Zero-point isotope shift between ¹⁴N¹⁹F and ¹⁵N¹⁹F

The ³Σ⁻ state of ¹⁴N¹⁹F, not rotating and with electron spin ignored, is modelled in cm⁻¹ on the whole line by

H = −9.22206 d²/dx² + V, V = 35620y² − 2000y³ + 2600y⁴ − 400y⁵, y = 1 − e⁻ˣ < 1.

Here x = 2.1(r − 1.321) for a bond length r in Å, and the reduced mass 8.06134 u gives the kinetic coefficient K = 9.22206. V was fitted to CCSD(T)/def2-TZVPP energies from 1.12 to 1.70 Å (rms error 3 cm⁻¹ about its unrounded minimum) and made to keep a single well outside that range; the rounded numbers define H.

For ¹⁵N¹⁹F (reduced mass 8.38208 u) V is the same and K = 8.86918. With E(K) the lowest eigenvalue, bound Δ = E(9.22206) − E(8.86918), and the rms spread of r in ¹⁴N¹⁹F. All claims are about this model, not about experiment.

Bounds, including derived ones and any figure marked "at least", are rounded outwards (lower ones down, upper ones up). Percentages of Δ come from the printed bounds, and ⟨V⟩ is the printed upper bound less the kinetic energy.

Sturm's theorem gives V ≥ 35229(y − 0.00013)² − 0.06, a Morse curve, so at each K used below

E(K) ≥ 0.99987√(35229K) − K/4 − 0.06.

This is 567.54 for ¹⁴N¹⁹F and 556.62 for ¹⁵N¹⁹F. The state exp(−px − be⁻ˣ) has kinetic energy Kp/2. For ¹⁴N¹⁹F, p = 61.76 and b = 62.3 give 284.7772 and ⟨V⟩ ≈ 286.4138, so E ≤ 571.1910, with energy variance 15.73. For ¹⁵N¹⁹F, p = 62.96 and b = 63.5 give 279.2018 and ⟨V⟩ ≈ 280.9912, so E ≤ 560.1930, with energy variance 14.88. From V ≥ 35200y², the next levels are at least 1688 and 1656. Temple's inequality subtracts 15.73/1116.8 and 14.88/1095.8, leaving the lower bounds 571.1768 and 560.1794.

Subtracting gives 7.3 ≤ Δ ≤ 14.6 with the Morse bound. But H is linear in K, so E(K) is concave, and the slope Δ/0.35288 lies between those of chords reaching a distance h further out on either side, to fictitious masses. Errors in E are then multiplied by 0.35288/h, while curvature costs more as h grows. With h = 1, the Morse formula gives E(10.22206) ≥ 597.4 and E(7.86918) ≥ 524.42, so

(597.4 − 571.191)/1 ≤ Δ/0.35288 ≤ (560.193 − 524.42)/1, or 9.2 ≤ Δ ≤ 12.7.

The table repeats this with three grades of bound on E, each also calculated at the fictitious masses. The last multiplies the trial state by a sextic in y (5 ms per mass), which gives [571.186547, 571.186548] and [560.188879, 560.188880] for the two real ones.

Δ from | Morse | Temple | Temple, 7 functions
subtraction | [7.3, 14.6] | [10.983, 11.012] | [10.997667, 10.997669]
h = 4 | [9.5, 13.1] | [9.9, 12.8] | [9.9, 12.8]
h = 1 | [9.2, 12.7] | [10.60, 11.45] | [10.60, 11.45]
h = 0.4 | [7.4, 14.4] | [10.76, 11.25] | [10.77, 11.24]
h = 0.09 | [−4, 26] | [10.80, 11.19] | [10.86, 11.14]
h = 0.02 | [−54, 75] | [10.62, 11.35] | [10.88, 11.12]

With the Morse bound, chords at h = 1 narrow the width from 66% of Δ to 32%. With Temple's, subtraction (0.26% of Δ) beats the best chords (3.5%, at h = 0.09). With 7 functions, subtraction (1.8×10⁻⁵% of Δ) beats the best chords (2.2%, at h = 0.02). The table's best ends give 10.997667 ≤ Δ ≤ 10.997669 cm⁻¹. The harmonic rule √35620·(√9.22206 − √8.86918) = 11.0725 is too high by at least 0.074; less the Morse term 0.35288/4 it is 10.9843, too low by at least 0.013.

The slope dE/dK is ⟨−d²/dx²⟩. Chords to K = 9.22206 ± 0.009, with 11 functions, put it between 30.8547 and 30.87, so Heisenberg's inequality gives Var x ≥ 1/(4·30.87). In the other direction, the sum rule Σₙ(Eₙ − E₀)|x₀ₙ|² = 9.22206 gives Var x ≤ 9.22206/(E₁ − E₀). From V ≥ 35300(y − 0.0006)² − 2, E₂ ≥ 2791, and Lehmann's method with 10 functions proves E₁ − E₀ ≥ 1128.17. Dividing by the scale 2.1 Å⁻¹, the rms spread of r in ¹⁴N¹⁹F lies in [4.285, 4.306] pm. A grid solution has 4.296 pm, with 0.91% of the sum rule beyond n = 1 (both uncertified). The harmonic value 4.2712 pm is too low by at least 0.013 pm.

Gaps and ratios use the printed bounds unless stated. Intermediate decimals and uncertified values are each rounded from full precision.